A donor near a hard surface in a strong magnetic field

A unit charge sits at the origin, and the electron is kept to −0.5 < z by a hard wall, with no image forces. In effective atomic units the nonrelativistic electron has H = ½(p + A)² − 5000 − 1/r, with A = 5000(−y, x, 0), so B = 10000, and the lowest Landau level is at 0. In the 3D continuum, enclose E, the lowest level with L_z = −2.

Bounds, including those on constants and percentages, are rounded outwards (lower ones down, upper ones up), as are the least and greatest depths; even an exact value may get a small safety margin. Gaps and percentages come from the printed numbers.

The Landau level n costs 10000n. Let Vₙ(z) be the attraction's element between levels 0 and n. A unit charge at the origin has V₀ = √5000·[(3 − 4ζ² + 4ζ⁴)g + 6ζ − 4ζ³]/8, with ζ = √5000·|z| and g = √π exp(ζ²) erfc ζ. That peaks at (3/8)√(5000π) ≤ 47, where (Vₙ/V₀)² = 1/12, 3/128 and 5/512 for n = 1, 2, 3, and falls as 1/|z| − 0.0003/|z|³. On n ≥ 1, a computed matrix norm gives 1/r ≤ 0.53n√B, so the attraction uses at most 0.53/√10000 ≤ 0.0054 of those levels' cost. Completing the square on them puts E between the lowest levels of the 1D wells V₀ and
  W = V₀ + Y/0.9946,  Y = Σ Vₙχₙ over all n ≥ 1.
Freezing z gives χₙ = Vₙ/(10000n), and Schur's test allows the smoothed χₙ = (10000n + ½p_z²)⁻¹Vₙ, taken on the whole line. The table's Y is summed from unrounded Vₙ.
z | axial attraction | V₀ | V₁ | V₂ | frozen Y | smoothed Y
0 | ∞ | 47.0 | 13.6 | 7.2 | 0.022 | 0.018
0.005 | 200 | 45.3 | 12.2 | 6.0 | 0.017 | 0.015
0.01 | 100 | 41.4 | 9.46 | 4.1 | 0.010 | 0.0095
0.02 | 50.0 | 32.9 | 5.06 | 1.5 | 0.0027 | 0.0030
0.04 | 25.0 | 21.5 | 1.54 | 0.24 | 2.4e-4 | 2.9e-4
0.1 | 10.0 | 9.72 | 0.155 | 0.0058 | 2.4e-6 | 2.5e-6
0.4 | 2.50 | 2.50 | 0.00269 | 7.1e-6 | 7.2e-10 | 7.2e-10

The nodes of u″ = −q²u, q² = 2(depth + ε), count the levels below ε. Take ε = −11.74 with the frozen W's greatest depth in each step, and ε = −6.41 with V₀'s least. Start from u(−0.5) = 0, and carry q and u′/u unrounded.
z | greatest | q | final u′/u | least | q | final u′/u
−0.5 to −0.18 | 5.52 | 3.53i | 4.35 | 1.99 | 2.97i | 4.02
−0.18 to −0.11 | 8.89 | 2.39i | 3.65 | 5.49 | 1.36i | 3.24
−0.11 to −0.07 | 13.6 | 1.93 | 3.05 | 8.85 | 2.21 | 2.69
−0.07 to −0.05 | 18.1 | 3.57 | 2.64 | 13.4 | 3.74 | 2.29
−0.05 to −0.03 | 26.4 | 5.41 | 1.94 | 18 | 4.81 | 1.74
−0.03 to −0.016 | 36.2 | 6.99 | 1.22 | 26.2 | 6.29 | 1.16
−0.016 to −0.004 | 45.9 | 8.27 | 0.395 | 36.1 | 7.71 | 0.438
−0.004 to 0.012 | 47.1 | 8.41 | −0.739 | 39.6 | 8.15 | −0.625
0.012 to 0.024 | 39.7 | 7.48 | −1.42 | 29.9 | 6.85 | −1.20
0.024 to 0.04 | 30.1 | 6.06 | −2.06 | 21.4 | 5.48 | −1.71
0.04 to 0.06 | 21.6 | 4.44 | −2.56 | 15.4 | 4.24 | −2.15
0.06 to 0.09 | 15.5 | 2.74 | −3.02 | 10.7 | 2.93 | −2.57
0.09 to 0.14 | 10.8 | 1.37i | −3.45 | 7.02 | 1.10 | −3.02
0.14 to 0.24 | 7.05 | 3.06i | −3.81 | 4.13 | 2.14i | −3.66
Beyond 0.24 the depths 4.15 and 0 add a node if u′/u < −3.90 and −3.58. With 0 and 1 nodes, −11.74 ≤ E ≤ −6.41.

With fine steps, and χ₁ to χ_N smoothed and used in the trial f(z)(|0⟩ + Σχₙ|n⟩):
N | lower | upper | gap/binding | seconds
0 | −9.1176 | −9.1153 | 0.025% | 0.3
1 | −9.11742 | −9.11648 | 0.010% | 0.3
3 | −9.11741 | −9.11663 | 0.0086% | 0.3
10 | −9.11741 | −9.11665 | 0.0083% | 0.3
Relative gaps use the electron's binding energy at the best upper bound, 9.11665. The adiabatic approximation, which keeps V₀ alone, has its level between −9.11608 and −9.11534. So the fine steps account for a gap of at most 0.0082%, and that approximation misses between 0.0062% and 0.023% of the binding.

The adiabatic state has ⟨V₀⟩ ≈ 14.4, ⟨z⟩ ≈ 0.031 and √⟨z²⟩ ≈ 0.178 (uncertified), and rms distance from the axis √(6/10000) ≈ 0.0245.

Varying the wall's z:
wall's z | lower | upper
1 | −0.180368 | −0.180345
0 | −0.496962 | −0.496882
−0.2 | −4.68998 | −4.68932
−0.5 | −9.11741 | −9.11665
−1 | −9.51920 | −9.51847
−2 | −9.52600 | −9.52527